Temple's bound by hand for the lowest S level of charges −3, −2, +6 with masses 1, 2, ∞

Particles 1, 2 and 3 have charges −3, −2, +6 and masses 1, 2, ∞, and move in continuous space. With ħ = 1,
H = p₁²/2 + p₂²/4 − 18/r₁ − 12/r₂ + 6/r₁₂,
where r₁ and r₂ are measured from particle 3.
The S sector has L = 0 and even parity. Its continuum starts at E∞ = −162, the 1s energy of the pair (1, 3). Enclose its lowest level E₁ with a single exponential, relative to the binding energy B = E∞ − E₁.

Bounds are rounded outwards (lower ones down, upper ones up). Gaps and the final percentages come from the printed numbers.

The next level. Removing the positive term 6/r₁₂ lowers the first levels to −306 (1s1s), −198 (1s2s) and −184.5 (2s1s). On 1s1s and 1s2s, r₁₂ has the matrix D ≈ [0.1072, −0.01697; −0.01697, 0.2654], and by Cauchy–Schwarz 1/r₁₂ is at least the operator that is D⁻¹ on them and 0 elsewhere (Bazley's projection). Adding 6D⁻¹ to their energies gives [−249.458, 3.615; 3.615, −175.161], with eigenvalues −249.63 and −174.99. 2s1s and the higher states stay put, so, rounding down, E₂ ≥ −184.5. With no level in between, (H − E₁)(H + 184.5) ≥ 0, which is Temple's E₁ ≥ ⟨H⟩ − σ²/(−184.5 − ⟨H⟩) for a state with ⟨H⟩ < −184.5 and variance σ².

An uncorrelated function. Take φ = exp(−16.5r₁ − 22.5r₂), with θᵢ the angle at particle i:
Hφ/φ = −262.6875 − 1.5/r₁ − 0.75/r₂ + 6/r₁₂.
Here ⟨1/r₁⟩ = 16.5, ⟨1/r₂⟩ = 22.5 and ⟨1/r₁₂⟩ ≈ 11.843, so ⟨H⟩ ≈ −262.688 − 24.750 − 16.875 + 71.058 = −233.255, which rounds up to −233.25. Also ⟨1/r₁₂²⟩ ≈ 240.49, ⟨1/r₁²⟩ = 544.5, ⟨1/(r₁r₁₂)⟩ = 669735/2704, ⟨1/r₂²⟩ = 1012.5 and ⟨1/(r₂r₁₂)⟩ = 824175/2704. The covariances of 1/r₁, 1/r₂ and 1/r₁₂ are
[272.3, 0, 52.27; 0, 506.3, 38.33; 52.27, 38.33, 100.2].
Weighted by the coefficients in Hφ/φ, the diagonal gives 613 + 285 + 3607 and the cross terms −1286, so σ² ≈ 3220. Subtracting 3220/48.75 gives −299.4 ≤ E₁ ≤ −233.25.

A correlated function. Take φ = exp(−18r₁ − 24r₂ + 2.8r₁₂):
Hφ/φ = −311.88 + 1.8/r₁₂ + 50.4 cos θ₁ + 33.6 cos θ₂.
Here ⟨1/r₁₂⟩ ≈ 10.747, ⟨cos θ₁⟩ ≈ 0.75262 and ⟨cos θ₂⟩ ≈ 0.56447, so ⟨H⟩ ≈ −311.880 + 19.345 + 37.932 + 18.966 = −235.637, which rounds up to −235.63. The covariances of 1/r₁₂, cos θ₁ and cos θ₂ are
[78.40, −1.031, −0.7730; −1.031, 0.1284, −0.04295; −0.7730, −0.04295, 0.2211].
Weighted by the coefficients in Hφ/φ, the diagonal gives 254 + 326 + 250 and the cross terms −426, so σ² ≈ 404. Subtracting 404/51.13 gives −243.54 ≤ E₁ ≤ −235.63.

For scale, a separate calculation with 91 Hylleraas terms gives −236.75137 ≤ E₁ ≤ −236.75042, whose upper end gives B ≈ 74.8. These are several choices of exp(−αr₁ − βr₂ + γr₁₂), some tuned on a coarse grid:
choice | α, β, γ | E₁ ≤ | σ² | E₁ ≥ | gap/B
hydrogenic | 18, 24, 0 | −229.17 | 4210 | −323.5 | 1.3
tuned for ⟨H⟩ at γ = 0 | 15.5, 21.5, 0 | −234.11 | 3530 | −305.3 | 0.95
tuned for Temple at γ = 0 | 16.5, 22.5, 0 | −233.25 | 3220 | −299.4 | 0.88
tuned for ⟨H⟩ | 17, 22.5, 2.1 | −236.12 | 692.4 | −249.54 | 0.18
tuned for Temple | 18, 24, 2.8 | −235.63 | 404 | −243.54 | 0.11
exact cusps | 18, 24, 4 | −234.69 | 839.3 | −251.42 | 0.22

One more term, ψ = (1 + t f) exp(−18r₁ − 24r₂ + 2.8r₁₂), with t chosen for the lower bound:
f | t | E₁ ≤ | σ² | E₁ ≥ | gap/B
r₁₂² | −2.1 | −235.31 | 372 | −242.64 | 0.098
r₁r₂ cos θ₃ | 9.8 | −236.00 | 235 | −240.57 | 0.061
r₂² | 8.3 | −235.905 | 367.3 | −243.06 | 0.096
The table leaves out f = r₁₂, (r₁ − r₂)², r₁r₂, r₁, r₂ and (r₁₂ − r₂), each of which removes under 3% of the lower bound's error. For f = r₁r₂ cos θ₃, in Lehmann's form, E₁ ≥ −184.5 + ‖(H + 184.5)ψ‖²/⟨ψ|H + 184.5|ψ⟩ ≈ −184.5 − (3019 − 29.90t + 1.299t²)/(51.14 + 0.01765t − 0.004863t²), which at t = 9.8 is at least −240.57.

Measured from −236.75042, that function's upper bound is 1.0% of B higher and its lower bound 5.1% lower, against 93% without repulsion. Bazley's small matrix itself gives E₁ ≥ −249.7, which is 17% lower.